A strict-correlation bound on the ground state of four electrons hopping on 9 sites of a triangular lattice

A finite lattice model has four spin-polarized electrons, at most one per site. Along two unit vectors at 60°, the sites are A (3,0), B (2,1), C (3,1), D (1,2), E (2,2), F (3,2), G (0,3), H (1,3), J (2,3):

     A
    B C
   D E F
  G H J

The screened pair energy 200 exp(−r/2)/r is rounded to w = 121, 49, 37, 20, 15 at squared distances r² = 1, 3, 4, 7, 9. With n_i counting the particles on site i, the Hamiltonian is Ĥ = T + W, where W is the total repulsion and T hops with amplitude −t = −20 along the bonds AB, AC, BC, BD, BE, CE, CF, DE, DG, DH, EF, EH, EJ, FJ, GH, HJ. E₀ is its lowest eigenvalue.

Bounds are rounded outwards (lower ones down, upper ones up). Gaps come from the printed numbers.

The pair energies are
    B   C   D   E   F   G   H   J
A 121 121  37  49  37  15  20  20
B     121 121 121  49  37  49  37
C          49 121 121  20  37  49
D             121  37 121 121  49
E                 121  49 121 121
F                      20  49 121
G                         121  37
H                             121

Upper bounds. Without hopping, the best configuration (list of occupied sites) is AFGJ, with repulsion 37 + 15 + 20 + 20 + 121 + 37 = 250, so E₀ ≤ 250. A trial vector from diagonalizing 126 states gives E₀ ≤ 184.43, with ⟨n⟩ = A 0.90, B 0.11, C 0.26, D 0.11, E 0.13, F 0.67, G 0.90, H 0.26, J 0.67 (rounding makes them total 4.01). Gaps are relative to the 65.57 that hopping gains.

Lower bounds. For any potential u, Ĥ = (T + Σ u_i n_i) + (W − Σ u_i n_i). The first part describes free fermions, and is at least the sum of its lowest filled levels, which are rounded down here. The second is classical, and is at least its minimum over the 126 configurations.
1. Take u = 0. The filled levels sum to −78.00 − 37.59 − 26.60 + 3.57 = −138.62. The classical minimum is 250, at AFGJ. So E₀ ≥ 111.38 (gap 111%).
2. Take the mean field of the trial occupations, Σ_{j≠i} w_ij ⟨n_j⟩, rounded and shifted: u = (0, 161, 173, 161, 228, 90, 0, 173, 90). The filled levels sum to −6.14 − 5.00 + 59.08 + 104.23 = 152.17. The classical minimum is 414 − 597 = −183, at BCHJ (tied with CDFH). So E₀ ≥ −30.83 (gap 328%).
3. Maximize over u, which is Kohn–Sham theory with the strictly correlated functional, and round: u = (0, 39, 34, 39, 63, 19, 0, 34, 19). The filled levels sum to −43.96 − 19.98 − 8.34 + 23.85 = −48.43. The classical minimum is 267 − 58 = 209, at ABGJ (tied with ACGJ, ADFG, ADFH, AEFG, AEGJ, AFGH and BCGJ). So E₀ ≥ 160.57 (gap 36%).

Before u is rounded, mixtures of the free ground states and of the classical minima share one density, A 0.78, B 0.33, C 0.28, D 0.33, E 0.22, F 0.50, G 0.78, H 0.28, J 0.50 (uncertified). The gap of 23.86 has two sources: the trial vector lies 11.33 above step 3's sum of levels and 12.53 above its classical minimum. Eight of the vector's likeliest configurations are
configuration | repulsion W | Σu | W − Σu above its minimum | probability
AFGJ | 37 + 15 + 20 + 20 + 121 + 37 = 250 | 38 | 3 | 0.300
ACGJ | 121 + 15 + 20 + 20 + 49 + 37 = 262 | 53 | 0 | 0.154
AFGH | 37 + 15 + 20 + 20 + 49 + 121 = 262 | 53 | 0 | 0.154
AEFG | 49 + 37 + 15 + 121 + 49 + 20 = 291 | 82 | 0 | 0.045
AEGJ | 49 + 15 + 20 + 49 + 121 + 37 = 291 | 82 | 0 | 0.045
ADFJ | 37 + 37 + 20 + 37 + 49 + 121 = 301 | 77 | 15 | 0.036
BFGJ | 49 + 37 + 37 + 20 + 121 + 37 = 301 | 77 | 15 | 0.036
ABGJ | 121 + 15 + 20 + 37 + 37 + 37 = 267 | 58 | 0 | 0.024

Changing the hopping, with u optimized anew and each gap relative to that hopping's gain:
t | E₀ ≥, with u = 0 | E₀ ≥, best u | E₀ ≤ | gap
2 | 236.1 | 248.650 | 248.877 | 20%
8 | 194.5 | 228.86 | 234.52 | 37%
20 | 111.3 | 160.57 | 184.43 | 36%
80 | −304.5 | −238.43 | −184.81 | 12%
200 | −1136.1 | −1050.27 | −999.65 | 4.1%